Ground state of 21 particles with the inverse-cube repulsion 1/r³ on a cone

21 identical classical particles lie on the cone z = 0.5ρ, ρ ≤ 1 (ρ is the distance from the z axis). Each of the 210 pairs adds v = 1/r³, with r the straight-line distance. Enclose the lowest energy E₀ over all configurations.

Bounds, including the cost of any other n, are rounded outwards (lower ones down, upper ones up). Gaps come from the printed bounds, and shares of the gap are rounded so that they add up.

The tangent in r² at r = 1.45 gives v ≥ 0.82004 − 0.23402r² (rounded outwards). All points lie in a ball of squared radius 1, so Σ_pairs r² ≤ 441, and E₀ ≥ 69. A regular 21-gon at ρ = 1 has the distances 0.298, 0.59, 0.868, 1.127, 1.36, 1.564, 1.732, 1.862, 1.95, 1.994. Unrounded, they give v = 37.76, 4.881, 1.530, 0.6993, 0.3972, 0.2616, 0.1925, 0.1550, 0.1349, 0.1261, so E₀ ≤ 969.

The best of 600 numerical descents (point group C2v), with its particles grouped by place on the meridian, and with distances and energies from the unrounded positions:
particles | ρ | z | azimuths φ (°) | nearest r | Σv within
1 | 0 | 0 | – | 0.592 | 0
6 | 0.53 | 0.265 | 13 73 133 193 253 313 | 0.529 | 50.59
14 | 1 | 0.5 | 0 26 51 77 103 129 154 180 206 231 257 283 309 334 | 0.443 | 196.32
Pairs between rows add 28.84 (1 with 2), 10.02 (1 with 3), 139.68 (2 with 3). The total, verified and rounded up, gives E₀ ≤ 425.45.

Let K(x, x′) = Σ_m K_m(s, s′) cos m(φ − φ′), s being the place on the meridian. If each K_m is a positive semidefinite form in a few functions of s, then Σ_ij K, with i = j included, is a sum of squares. Subtracting it and sharing the one-body terms among the pairs gives E₀ ≥ 210 min [v − 2K(x, x′) + W(x) + W(x′)] with W = −K(x, x)/20. With functions adapted to the trial configuration above, a semidefinite program picks K at sampled positions, and the minimum is then bounded rigorously on small cells that cover all positions. Its dual, the relaxed optimum, is a pair distribution that no configuration need have. The table gives its (uncertified) particle count and mean z in zones cut midway between the rows above. Gaps are relative to 21a|v′(a)| = 720, with a = 0.444 the median nearest distance.
functions for m = 0, 1, … | relaxed optimum | lower bound | gap | seconds
4 2 1 1 | 1 at 0.01, 0.11 at 0.26, 19.89 at 0.5 | 190 | 33% | 6.0
4 3 2 2 1 1 1 | 0.78 at 0.03, 4.13 at 0.24, 16.09 at 0.5 | 341.9 | 12% | 6.0
6 4 4 3 3 2 2 1 1 1 1 | 1 at ≈0, 6 at 0.27, 14 at 0.5 | 415.81 | 1.3% | 11
8 6 6 5 5 4 4 3 3 2 2 2 1 1 1 | 1 at ≈0, 6.27 at 0.27, 13.73 at 0.5 | 424.47 | 0.14% | 17
11 9 8 8 7 6 6 6 5 5 4 4 3 3 2 2 2 1 1 1 1 | 1 at ≈0, 6.25 at 0.27, 13.75 at 0.5 | 424.66 | 0.11% | 26

A harmonic costs nothing on a thin ring where its own sum vanishes. On the trial's largest row, the unrounded angles give Σ_ij cos m(φ − φ′) = 0, 5×10⁻⁵, 0, 2×10⁻⁷, 0, 0.01, 0, 0.01, 0, 5×10⁻⁷, 0, 0.002, 0, 195.94 for m = 1 to 14. Of the best kernel's gap of 0.79 (with shares from unrounded values), 32% is the trial's Σ_ij K, led by m = 0 (24%) and m = 6 (5%). Passing from sampled positions to whole cells loses 42%, and the rest is pairs above the minimum.

The number n of particles with z < 0.375 is 7 in the trial and 7.25 in the best kernel's relaxed optimum. Once n is fixed, pairs with two, one or no particles there can have separate minima. For n = 7 a new kernel gives 21 × 1.32682 + 98 × 2.03292 + 91 × 2.17611 ≥ 425.11. One more kernel is made for n = 0 to 6 together and one for n = 8 to 21 together (74 s in all), and each n takes the best bound from any kernel, the earlier ones included:
n | E, at least
0 to 4 | 470.58
5 | 456.65
6 | 439.37
7 | 425.11
8 | 428.57
9 | 441.42
10 to 21 | 454.45
Every ground state thus has n = 7, and any other n costs at least 3.1 more. In all, 425.11 ≤ E₀ ≤ 425.45, a gap of 0.047% against the tangent's 50%.